The saturation field of a Heisenberg magnet on the infinite star lattice

Site i has spin sᵢ and spin vector Sᵢ (ħ = 1), for which its name also stands. Letters name the sites of a cell, subscripts give the cell's coordinates, and H is the sum of h over all translations. When −BΣᵢ Sᵢᶻ is added, the fully polarized state is a ground state exactly when B ≥ B*. Enclose B* for
  (a) h = a₀₀·b₀₀ + a₀₀·c₀₀ + b₀₀·c₀₀ + d₀₀·f₀₀ + d₀₀·g₀₀ + f₀₀·g₀₀ + a₀₀·d₀₀ + b₁₀·f₀₀ + c₀₁·g₀₀, with all spins 1/2
  (b) h = a₀₀·b₀₀ + a₀₀·c₀₀ + b₀₀·c₀₀ + d₀₀·f₀₀ + d₀₀·g₀₀ + f₀₀·g₀₀ + 3a₀₀·d₀₀ + 3b₁₀·f₀₀ + 3c₀₁·g₀₀, with all spins 3/2
  (c) h = 4a₀₀·b₀₀ + 4a₀₀·c₀₀ + 4b₀₀·c₀₀ + 4d₀₀·f₀₀ + 4d₀₀·g₀₀ + 4f₀₀·g₀₀ + 3a₀₀·d₀₀ + 3b₁₀·f₀₀ + 3c₀₁·g₀₀, with all spins 1/2
  (d) h = a₀₀·b₀₀ + a₀₀·c₀₀ + b₀₀·c₀₀ + d₀₀·f₀₀ + d₀₀·g₀₀ + f₀₀·g₀₀ + 2a₀₀·d₀₀ + 2b₁₀·f₀₀ + 2c₀₁·g₀₀, with all spins 1/2

(a) Put nᵢ = sᵢ − Sᵢᶻ ≥ 0 and let J be the couplings. Counted from the polarized state, the energy is Σ Jnᵢnⱼ + Σ (B − Σⱼ Jsⱼ)nᵢ plus the transverse exchange. With |A|² = A†A, that exchange is the cross part of W/2, where
  W = |a₀₀⁺ + d₀₀⁺|² + |f₀₀⁺ + b₁₀⁺|² + |g₀₀⁺ + c₀₁⁺|² + |a₀₀⁺ + b₀₀⁺ + c₀₀⁺|² + |d₀₀⁺ + f₀₀⁺ + g₀₀⁺|² + translates.
The rest of W is Σ κᵢSᵢ⁻Sᵢ⁺, and Sᵢ⁻Sᵢ⁺ = nᵢ(2sᵢ + 1 − nᵢ) ≤ 2sᵢnᵢ. Both W and Σ Jnᵢnⱼ are nonnegative and can be dropped. So no number of flips lowers the energy once B ≥ Σⱼ Jsⱼ + κᵢsᵢ at every site:
site | Σⱼ Jsⱼ | κᵢ | field
a | 3/2 | 1 + 1 = 2 | 5/2
b | 3/2 | 1 + 1 = 2 | 5/2
c | 3/2 | 1 + 1 = 2 | 5/2
d | 3/2 | 1 + 1 = 2 | 5/2
f | 3/2 | 1 + 1 = 2 | 5/2
g | 3/2 | 1 + 1 = 2 | 5/2
So B* ≤ 5/2.

One magnon, made by Σ uᵢSᵢ⁻, lowers the energy if B < Σ Jsᵢsⱼ(uᵢ − uⱼ)²/Σ sᵢuᵢ². With u = (0, 1, −1, 0, −1, 1) in every cell,
  B* ≥ [1² + 2²]/[2·1²] = 5/2 = 2.5. The bounds meet, so B* = 5/2 = 2.5.

(b) Now
  W = 3|a₀₀⁺ + d₀₀⁺|² + 3|f₀₀⁺ + b₁₀⁺|² + 3|g₀₀⁺ + c₀₁⁺|² + |a₀₀⁺ + b₀₀⁺ + c₀₀⁺|² + |d₀₀⁺ + f₀₀⁺ + g₀₀⁺|² + translates.
It is enough that B reach these fields:
site | Σⱼ Jsⱼ | κᵢ | field
a | 15/2 | 3 + 1 = 4 | 27/2
b | 15/2 | 3 + 1 = 4 | 27/2
c | 15/2 | 3 + 1 = 4 | 27/2
d | 15/2 | 3 + 1 = 4 | 27/2
f | 15/2 | 3 + 1 = 4 | 27/2
g | 15/2 | 3 + 1 = 4 | 27/2
So B* ≤ 27/2.

With u = (0, −1, 1, 0, 1, −1) in every cell,
  B* ≥ [9·1² + 18·2²]/[6·1²] = 27/2 = 13.5. The bounds meet, so B* = 27/2 = 13.5.

(c) Now
  W = 3|a₀₀⁺ + d₀₀⁺|² + 3|f₀₀⁺ + b₁₀⁺|² + 3|g₀₀⁺ + c₀₁⁺|² + 4|a₀₀⁺ + b₀₀⁺ + c₀₀⁺|² + 4|d₀₀⁺ + f₀₀⁺ + g₀₀⁺|² + translates.
It is enough that B reach these fields:
site | Σⱼ Jsⱼ | κᵢ | field
a | 11/2 | 3 + 4 = 7 | 9
b | 11/2 | 3 + 4 = 7 | 9
c | 11/2 | 3 + 4 = 7 | 9
d | 11/2 | 3 + 4 = 7 | 9
f | 11/2 | 3 + 4 = 7 | 9
g | 11/2 | 3 + 4 = 7 | 9
So B* ≤ 9.

With u = (0, −1, 1, 0, 1, −1) in every cell,
  B* ≥ [4·1² + (7/2)·2²]/[2·1²] = 9. The bounds meet, so B* = 9.

(d) Now
  W = 2|a₀₀⁺ + d₀₀⁺|² + 2|f₀₀⁺ + b₁₀⁺|² + 2|g₀₀⁺ + c₀₁⁺|² + |a₀₀⁺ + b₀₀⁺ + c₀₀⁺|² + |d₀₀⁺ + f₀₀⁺ + g₀₀⁺|² + translates.
It is enough that B reach these fields:
site | Σⱼ Jsⱼ | κᵢ | field
a | 2 | 2 + 1 = 3 | 7/2
b | 2 | 2 + 1 = 3 | 7/2
c | 2 | 2 + 1 = 3 | 7/2
d | 2 | 2 + 1 = 3 | 7/2
f | 2 | 2 + 1 = 3 | 7/2
g | 2 | 2 + 1 = 3 | 7/2
So B* ≤ 7/2.

With u = (−1, 1, 0, 1, −1, 0) in every cell,
  B* ≥ [(3/2)·2² + 1²]/[2·1²] = 7/2 = 3.5. The bounds meet, so B* = 7/2 = 3.5.